Casimir bounds for Cu₅Fe₅ as a sawtooth ring of 5 triangles

Sites 1, 3, 5, 7, 9 are Cu²⁺ (s = 1/2); sites 2, 4, 6, 8, 10 are Fe³⁺ (s = 5/2). H = Σ J Sᵢ·Sⱼ over 15 bonds (model values, cm⁻¹):
J = 40 on 1–2, 1–10, 2–3, 3–4, 4–5, 5–6, 6–7, 7–8, 8–9, 9–10
J = −20 on 1–3, 1–9, 3–5, 5–7, 7–9
Bound E₀, the lowest of its 248,832 energies, by splitting H into solvable pieces.

Bounds, including those in the coupled state's steps, are rounded outwards (lower ones down, upper ones up). Gaps, the slack and its shares come from the printed numbers.

If H is a sum of pieces, E₀ is at least the sum of their lowest eigenvalues. S(A) sums the spins on the sites A, so S(A)² = Σ s(s+1) + 2Σ Sᵢ·Sⱼ. Two such spins of sizes a and b, coupled to c (written a ⊗ b → c), have S(A)·S(B) = [c(c+1) − a(a+1) − b(b+1)]/2. Images are under the 10 symmetries generated by (2 10)(3 9)(4 8)(5 7) and (1 3)(4 10)(5 9)(6 8).

Minimizing each bond, E₀ ≥ −10×40×(1/2)×(5/2 + 1) − 5×20×(1/2)×(1/2) = −725. That would need S₁·S(2,10) = −2×1.75 = −3.5, below its minimum −3.

A star is a site with some of its neighbours. A linear program shares the couplings among stars:
  40 S₁·S(2,10) ≥ −40×(1/2)×(5 + 1) = −120; likewise S₃·S(2,4), S₅·S(4,6), S₇·S(6,8) and S₉·S(8,10)
  −20 S₁·S₃ ≥ −20×(1/2)×(1/2) = −5; likewise S₁·S₉, S₃·S₅, S₅·S₇ and S₇·S₉
So E₀ ≥ −5×120 − 5×5 = −625. Triangles such as S(1,2,3)² gain nothing.

Any state's mean energy bounds E₀ from above. A collinear state with 2, 4, 6, 8, 10 down satisfies every bond and gives −10×50 − 5×5 = −525. In a coupled state Sᵢ acts as gᵢS(A) (projection theorem), with g = 1 at first. Joining A to B adds the energy K times the product S(A)·S(B), where K = Σ J gᵢgⱼ over the bonds between them:
  Align S(2,10) to 5: g = 1/2.
  Align S(3,9) to 1: g = 1/2.
  Align S(4,6) to 5: g = 1/2.
  S₁ with S(2,10), 1/2 ⊗ 5 → 9/2: product (24.75 − 0.75 − 30)/2 = −3, K = 2×40×(1/2) = 40, energy −120; g scales by (0.75 − 3)/24.75 = −1/11 and 12/11.
  S(4,6) with S₅, 5 ⊗ 1/2 → 9/2: product (24.75 − 30 − 0.75)/2 = −3, K = 2×40×(1/2) = 40, energy −120; g scales by (30 − 3)/24.75 = 12/11 and −1/11.
  S(4,5,6) with S₈, 9/2 ⊗ 5/2 → 7: product (56 − 24.75 − 8.75)/2 = 11.25, K = 0, energy 0; g scales by (24.75 + 11.25)/56 = 9/14 and 5/14.
  S(4,5,6,8) with S₇, 7 ⊗ 1/2 → 13/2: product (48.75 − 56 − 0.75)/2 = −4, K = −20×(−9/154) + 40×(27/77) + 40×(5/14) = 2270/77, energy −9080/77; g scales by (56 − 4)/48.75 = 16/15 and −1/15.
  S(1,2,10) with S(4…8), 9/2 ⊗ 13/2 → 11: product (132 − 24.75 − 48.75)/2 = 29.25, K = 0, energy 0; g scales by (24.75 + 29.25)/132 = 9/22 and 13/22.
  S(1,2,4…8,10) with S(3,9), 11 ⊗ 1 → 10: product (110 − 132 − 2)/2 = −12, K = −2×20×(−9/242)×(1/2) + 2×40×(27/121)×(1/2) + 40×(936/4235)×(1/2) − 20×(−156/4235)×(1/2) − 20×(−13/330)×(1/2) + 40×(52/231)×(1/2) = 16393/847, energy < −232.25.
So E₀ ≤ −2×120 − 9080/77 − 232.25 < −590.17, with S = 10.

method | certified E₀ | relative gap to −617.28
15 bonds | ≥ −725.00 | 17%
+ 60 stars | ≥ −625.00 | 1.3%
+ 5 triangles | ≥ −625.00 | 1.3%
+ mixtures of S(A)², S(B)², S(A)·S(B) (0.2 s) | ≥ −625.00 | 1.3%
SDP, ⟨O†O⟩ ≥ 0 for O linear in the spins (7 moments, <0.1 s) | ≥ −1099.70 | 78%
SDP, O quadratic (103 moments, <0.1 s) | ≥ −617.87 | 0.096%
collinear | ≤ −525.00 | 15%
coupled | ≤ −590.17 | 4.4%
matrix-product state (30 multiplets kept, S = 10, 0.6 s) | ≤ −617.28 | 0

Uncertified ⟨Sᵢ·Sⱼ⟩, averaged over images, in the matrix-product state (coupled state in brackets): −1.49 (−1.42) on 1–2, 0.22 (0.23) on 1–3. The last split's slack, −617.28 + 625 = 7.72, divides among its pieces by how far their means in that state (from unrounded correlations) exceed their minima:
piece | mean | minimum | share with images
40 S₁·S(2,10) | −119.106 | −120 | 58%
−20 S₁·S₃ | −4.35 | −5 | 42%